The monomer–dimer gas on a two-dimensional net with coordination 3, 5 and 6

The infinite net has sites A, B and C in each cell (r₁,r₂). The bonds are A–A(0,1), A–B, A–B(−1,0), A–B(0,−1), B–C, B–C(−1,0), B–C(0,−1) and their translates, where a bare letter means cell 0. Dimers cover bonds, no two sharing a site, with activity z = 1/4. Bound the pressure p = lim (ln Z)/N per site.

Bounds are rounded outwards (lower ones down, upper ones up). Gaps and percentages come from the printed numbers.

By Heilmann–Lieb the matching polynomial's roots are real, with squares x ≤ 4(6 − 1) = 20. So p is the mean of g(x) = ½ ln(1 + (1/4)x), whose derivatives alternate in sign. By Godsil, ⟨xᵏ⟩ counts closed walks of length 2k on the tree of self-avoiding paths.

From A, the paths of 1, 2, … steps number 5, 23, 76, 292, 992, and the closed walks of 2, 4, … steps 5, 5² + 2×4 + 3×5 = 48, 5³ + 2×5×23 + 2×4² + 3×5² + 76 = 538, then 6474 and 81248.
From B, the paths of 1, 2, … steps number 6, 18, 82, 264, 1022, and the closed walks of 2, 4, … steps 6, 6² + 3×4 + 3×2 = 54, 6³ + 2×6×18 + 3×4² + 3×2² + 82 = 574, then 6666 and 81654.
From C, the paths of 1, 2, … steps number 3, 15, 48, 210, 686, and the closed walks of 2, 4, … steps 3, 3² + 3×5 = 24, 3³ + 2×3×15 + 3×5² + 48 = 240, then 2682 and 32012.
With one ring of 3 bonds per cell, the mean first departs from that on the tree of all non-reversing paths at k = 3: 1358/3 − 6×1/3 = 1352/3.

For k = 0, 1, …, the moments mₖ = ⟨xᵏ⟩ begin 1, 14/3, 42, 1352/3, 5274, 194914/3, 827796, 32398520/3. The means of (20 − x)xᵏ begin 46/3, 154/3, 1168/3, 11218/3, 121526/3, 1414892/3.

A Gauss, Radau or Lobatto rule replaces the spectrum by a few weighted nodes with the same moments up to order K, fixing none, one or both ends of x's range as nodes. The others are the roots of a polynomial that is orthogonal under the weight which vanishes at those ends. The rule integrates a Hermite interpolant of g, whose remainder has one sign, so rules with a node at 0 give lower bounds and the others upper bounds.
K = 1: Lobatto gives (23/30) g(0) + (7/30) g(20), so p ≥ 0.209.
   Gauss gives g(14/3), so p ≤ 0.387.
K = 2: Radau gives (13/27) g(0) + (14/27) g(9), so p ≥ 0.305.
   Radau gives 0.9208 g(77/23) + (91/1149) g(20) ≈ 0.280 + 0.071, so p ≤ 0.351.
K = 3: Lobatto gives 0.4283 g(0) + 0.5451 g(584/77) + 0.02660 g(20) ≈ 0 + 0.2898 + 0.0238, so p ≥ 0.313.
   Gauss, from the roots of 91x² − 1146x + 1526, gives 0.6704 g(1.513) + 0.3296 g(11.08) ≈ 0.108 + 0.219, so p ≤ 0.327.
K = 4: Radau, from the roots of 763x² − 12789x + 41417, gives 0.3327 g(0) + 0.4495 g(4.386) + 0.21778 g(12.375) ≈ 0 + 0.16638 + 0.15348, so p ≥ 0.3198.
   Radau, from the roots of 2501x² − 28013x + 30279, gives 0.6175 g(1.212) + 0.3727 g(9.989) + 0.009765 g(20) ≈ 0.08172 + 0.23331 + 0.00875, so p ≤ 0.3238.
K = 5: Lobatto, from the roots of 90837x² − 1403095x + 4024711, gives 0.3112 g(0) + 0.43114 g(3.8065) + 0.254416 g(11.6398) + 0.0032088 g(20) ≈ 0 + 0.14414 + 0.17345 + 0.00287, so p ≥ 0.3204.
   Gauss, from the roots of 41343x³ − 834157x² + 4022205x − 2367608, gives 0.49208 g(0.68177) + 0.3473 g(6.429) + 0.16060 g(13.066) ≈ 0.03872 + 0.16641 + 0.11650, so p ≤ 0.3217.
K = 6: Radau, from the roots of 295951x³ − 7171209x² + 48905665x − 82083996, gives 0.2640 g(0) + 0.35365 g(2.5008) + 0.260677 g(8.19203) + 0.1216390 g(13.53819) ≈ 0 + 0.085872 + 0.145261 + 0.089896, so p ≥ 0.32102.
   Radau, from the roots of 18789423x³ − 355505157x² + 1563665045x − 790307408, gives 0.4636 g(0.5794) + 0.34624 g(5.7786) + 0.18904 g(12.562) + 0.001123 g(20) ≈ 0.03136 + 0.15475 + 0.13430 + 0.00101, so p ≤ 0.32142.

Gaps are relative to the last row's midpoint, p ≈ 0.321, and some odd K are skipped.
K | p ≥ | p ≤ | gap/p
6 | 0.32102 | 0.32142 | 0.12%
7 | 0.32108 | 0.32122 | 0.044%
8 | 0.321148 | 0.321190 | 0.013%
10 | 0.3211617 | 0.3211663 | 0.0014%
12 | 0.32116322 | 0.32116375 | 0.00017%
These rules and 12 exact moments took 1 s. The Mayer series begins 7/12 − 21/32 + 169/144 − 2637/1024 ≈ −1.475, with growing terms. At K = 8, knowing only x ≤ 40 gives p ≤ 0.321200, and having no ceiling p ≤ 0.321211, which multiply the gap by 1.2 and 1.5.

The covered share of the sites is ρ = ⟨zx/(1 + zx)⟩. Its derivatives in x alternate too, and the rules without the top node are Padé approximants. These are the first few.
ρ ≤ 14z/(3 + 14z) ≤ 0.5385
ρ ≥ 14z/(3 + 27z) ≥ 0.3589
ρ ≤ (1274z + 4578z²)/(273 + 3438z + 4578z²) ≤ 0.4263
ρ ≥ (10682z + 82908z²)/(2289 + 38367z + 124251z²) ≥ 0.3996
ρ ≤ (578802z + 6468980z² + 7102824z³)/(124029 + 2502471z + 12066615z² + 7102824z³) ≤ 0.4088
K = 12 gives 0.4059866 ≤ ρ ≤ 0.4059930. The Bethe approximation, which ignores rings, gives p ≈ 0.32134, and that lies 0.055% of p above the upper bound.